Bounds on the pair-binding energy of an 11-site piece of the triangular lattice in the attractive Hubbard model

The sites, with one orbital each, lie on a triangular grid:

   1
 2   3       4
   5       6   7
     8   9  10
  11

The 15 nearest-neighbour bonds are 1–2–3, 6–7, 8–9–10, 1–3, 2–5, 3–5, 4–6, 4–7, 5–8, 6–9, 6–10, 7–10 and 8–11. The Hamiltonian is H = −t Σ hᵢⱼ + U Σ nᵢ↑nᵢ↓, where hᵢⱼ = Σσ (c†ᵢσ cⱼσ + h.c.) hops along a bond. Here t = −1 and U = −3, so energies are in units of |t|.

E(N) is the lowest energy of this finite lattice model with N electrons and any spin. We bound Δ = E(6) + E(4) − 2E(5).

Bounds are rounded outwards (lower ones down, upper ones up). Differences and percentages come from the printed numbers.

The one-electron levels are −2.1250, −1.6023, −1.5015, −1 (twice), −0.4028, 0, 0.4938, 1.4809, 2.6506 and 3.0062, so five free electrons leave an open shell, with one in the orbital at −1.5015. Site by site, the frontier orbital is (0.30, −0.23, −0.23, −0.43, 0.27, 0.63, 0.01, 0.06, −0.31, −0.22, −0.04) at −1.5015.

energy | N = 4 | N = 5 | N = 6 | second difference
free electrons | −7.4546 | −8.9561 | −10.4576 | 0.0000
least interaction energy | −6 | −6 | −9 | −3
best determinant found (upper bounds) | −9.557 | −11.429 | −14.082 | −0.781
Lanczos vector (upper bounds) | −10.188 | −12.032 | −14.930 | −1.054

The Lanczos vectors have spins 0, 1/2 and 0. To prove Δ < 0, a lower bound on E(5) must exceed the mean of its neighbours' upper bounds, −12.559. For each N we minimize ⟨H⟩ over moments for which ⟨A†B⟩ is a positive semidefinite matrix and ⟨A†(Σnᵢ − N)⟩ = 0, averaging over the symmetry (2↔3), and verify the dual solution in interval arithmetic. For N = 5 every multiplet has a member with total Sᶻ = ½, so that is fixed too. Rung 0 draws A and B from 1, cᵢσ, nᵢ, nᵢ↑nᵢ↓, cᵢ↑cᵢ↓ and the spins Sᵢ, and each later rung adds a family, all together with adjoints, spin-rotated images and i ↔ j.

rung | added | most moments | seconds | E(4) ≥ | E(5) ≥ | E(6) ≥ | Δ ≥ | Δ ≤
0 | – | 625 | 0.6 | −13.455 | −14.957 | −19.458 | −8.849 | 4.796
1 | nᵢ↓cᵢ↑ on the 11 sites | 899 | 1.3 | −10.789 | −12.957 | −15.657 | −2.382 | 0.796
2 | c†ⱼ↓cᵢ↑cᵢ↓ on the 15 bonds | 2229 | 8.6 | −10.670 | −12.766 | −15.509 | −2.115 | 0.414
3 | nᵢcⱼ↑ on the 15 bonds | 4311 | 39 | −10.324 | −12.261 | −15.105 | −1.365 | −0.596

Rung 3 is the first to prove Δ < 0, so no chemical potential makes N = 5 the ground state. Moving one electron between two separate copies that hold 5 each lowers their total energy by 0.596 to 1.365. The last brackets on the three energies are 0.136, 0.229 and 0.175 wide, which makes that on Δ 0.769 wide, or 73% of the trial states' |Δ|.

Rung 2 gives these bounds when it is told less about the sector. With only the mean number fixed, it admits an equal mixture of 4 and 6 electrons, so no list of operators could prove Δ < 0.

rung 2 with | E(4) ≥ | E(5) ≥ | E(6) ≥ | Δ ≥ | Δ ≤
no condition on Sᶻ | −10.670 | −13.125 | −15.509 | −2.115 | 1.132
only ⟨Σnᵢ⟩ = N | −10.670 | −13.126 | −15.509 | −2.115 | 1.134

These are some of the last rung's uncertified moments, with the symmetry-averaged trial states' in brackets.

moment | N = 4 | N = 5 | N = 6
⟨n₁⟩ | 0.104 (0.078) | 0.184 (0.114) | 0.215 (0.161)
⟨n₂⟩ | 0.146 (0.129) | 0.207 (0.135) | 0.285 (0.243)
⟨n₄⟩ | 0.237 (0.240) | 0.416 (0.426) | 0.438 (0.420)
⟨n₅⟩ | 0.591 (0.602) | 0.602 (0.569) | 0.749 (0.806)
⟨n₆⟩ | 0.628 (0.691) | 0.915 (1.137) | 1.166 (1.274)
⟨n₇⟩ | 0.342 (0.359) | 0.452 (0.366) | 0.644 (0.671)
⟨n₈⟩ | 0.689 (0.698) | 0.650 (0.669) | 0.668 (0.602)
Σ⟨nᵢ↑nᵢ↓⟩ | 1.299 (1.297) | 1.450 (1.375) | 2.031 (1.984)

Around other electron numbers, rung 2 gives:

N | E(N) ≥ | E(N) ≤ | Δ ≥ | trial Δ | Δ ≤
2 | −5.546 | −5.333 | – | – | –
3 | −7.708 | −7.194 | −1.828 | −1.133 | −0.105
4 | −10.670 | −10.188 | −0.098 | 1.150 | 2.114
5 | −12.766 | −12.032 | −2.115 | −1.054 | 0.414
6 | −15.509 | −14.930 | −0.374 | 1.221 | 2.379
7 | −17.468 | −16.607 | −2.359 | −1.066 | 0.656
8 | −20.064 | −19.350 | −0.580 | 1.079 | 2.507
9 | −21.812 | −21.014 | – | – | –